Quantum bond vibrations in an acyclic C₁₄H₁₆ skeleton

In a Su–Schrieffer–Heeger model without Coulomb terms, 14 π electrons in all, each of spin ½, move on 14 carbon atoms, bonded along 1–2–3–4–5–6–7–8–9, 3–13–14, 5–12, 6–10–11. The one-electron matrix h has −t on each of the 13 bonds, and each t is the coordinate of its own untruncated oscillator, with the potential (t − 1)²/κ and the quantum ω. In units of an unstrained bond's hopping, κ = 0.5 and ω = 0.1. Enclose the ground energy E, counted from the free oscillators' zero-point energy.

Bounds are rounded outwards (lower ones down, upper ones up), and both terms of a bond's energy are rounded so as to lower it. The tables' gaps come from the printed numbers.

At t = 1, det(x + h) = (x − 1)(x + 1)(x¹² − 12x¹⁰ + 51x⁸ − 93x⁶ + 70x⁴ − 16x² + 1). The occupied Hückel levels are −2.209, −1.890, −1.380, −1.148, −1.000, −0.472, −0.320, which before rounding give −16.839. A Lewis structure that doubles 1–2, 3–4, 5–12, 6–7, 8–9, 10–11, 13–14, at t = 1.5, gives E ≤ −7·2.5 = −17.5.

At any geometry the electrons' energy is at least −tr|X|, with X = h − μ, and tr|X| ≤ tr(A + XA⁻¹X)/2 for every matrix A > 0. That is quadratic in the t's, so H lies above a set of softened harmonic oscillators. For μ = 0 and a diagonal A, each atom adds −A/2. A bond gains −ct², with c the mean of 1/A on its two atoms, and its ground energy is −c/(1 − κc) + (ω/2)(√(1 − κc) − 1).
A = 1.9, as in McClelland's bound, gives E ≥ −14·0.95 − 13(0.7143 + 0.0071) = −22.6782. Better, take A = 1.4 on the five atoms with one bond, 1.9 on the six atoms with two bonds and 2.3 on the three atoms with three bonds:
four bonds of type 1–2: c = 165/266, 1 − κc = 367/532, energy −0.8992 − 0.0085
one bond of type 1–3: c = 185/322, 1 − κc = 459/644, energy −0.8062 − 0.0078
one bond of type 2–2: c = 10/19, 1 − κc = 14/19, energy −0.7143 − 0.0071
six bonds of type 2–3: c = 210/437, 1 − κc = 332/437, energy −0.6326 − 0.0065
one bond of type 3–3: c = 10/23, 1 − κc = 18/23, energy −0.5556 − 0.0058
So E ≥ −(5·1.4 + 6·1.9 + 3·2.3)/2 − 4·0.9077 − 1·0.814 − 1·0.7214 − 6·0.6391 − 1·0.5614 = −22.2122.

From above, relaxing the bonds to t = 1 + κp, with p the bond order, moves the levels to −2.82, −2.45, −1.84, −1.60, −1.46, −0.76, −0.55, at an elastic cost of 3.092. From the unrounded levels, that determinant gives E ≤ −19.876, and mixing in states with one phonon and one electron–hole pair gives E ≤ −19.902 (30 ms). The unrounded levels' HOMO–LUMO gap goes from 0.641 to 1.094. The tables give upper minus lower bound relative to the upper bound's gain over Hückel, here 3.063. The choice A = |X|, with μ at the Fermi level, makes the inequality exact at one geometry. At the relaxed one its diagonal is 1.35, 1.79, 1.99, 1.58, 2.09, 1.96, 1.62, 1.83, 1.30, 1.80, 1.34, 1.19, 1.79, 1.35. The first two rows are worked above, and each later bound is a separate certificate with a full matrix A.
A | E ≥ | gap
a number | −22.6782 | 91%
by number of bonds | −22.2122 | 75%
|X| with every t ≈ 1.32 | −20.331 | 14%
|X| at the relaxed geometry | −20.020 | 3.9%
optimized (20 ms) | −20.018 | 3.8%

At the relaxed geometry the comparison potential touches the true one and is convex, so for classical nuclei that geometry is the global minimum (to 10⁻⁶ in energy). The optimized A leaves frequencies of 0.67, 0.69, 0.72, 0.73, 0.74, 0.76, 0.77, 0.81, 0.85, 0.85, 0.86, 0.87, 0.88 times ω. Against the determinant it loses 0.142, 0.98% of that in the potential's minimum and 99.02% in zero-point energy, while the phonon admixture gains 0.026. Uncertified:
bonds | Hückel p | relaxed t | mean t in the lower bound
1–2, 10–11, 13–14 | 0.89 | 1.46 | 1.46
2–3, 3–13 | 0.43 | 1.19 | 1.19
3–4, 6–7 | 0.72 | 1.39 | 1.38
4–5 | 0.46 | 1.20 | 1.21
5–6 | 0.39 | 1.17 | 1.18
5–12 | 0.78 | 1.42 | 1.41
6–10 | 0.44 | 1.19 | 1.19
7–8 | 0.50 | 1.22 | 1.22
8–9 | 0.86 | 1.45 | 1.44

one change | range of relaxed t | E ≥, relaxed A | E ≥, optimized A | E ≤ | gap
ω = 0.03 | as above | −19.920 | −19.919 | −19.884 | 1.1%
ω = 0.3 | as above | −20.306 | −20.294 | −19.949 | 11%
ω = 0.5 | as above | −20.592 | −20.560 | −19.990 | 18%
ω = 1 | as above | −21.308 | −21.193 | −20.073 | 35%
κ = 0.1 | 1.04 to 1.09 | −17.473 | −17.473 | −17.444 | 4.8%
κ = 0.2 | 1.07 to 1.18 | −18.107 | −18.107 | −18.053 | 4.4%
κ = 0.3 | 1.11 to 1.27 | −18.743 | −18.742 | −18.665 | 4.2%
κ = 1.2 | 1.35 to 2.14 | −24.552 | −24.549 | −24.341 | 2.8%
κ = 1.5 | 1.41 to 2.43 | −26.524 | −26.522 | −26.288 | 2.5%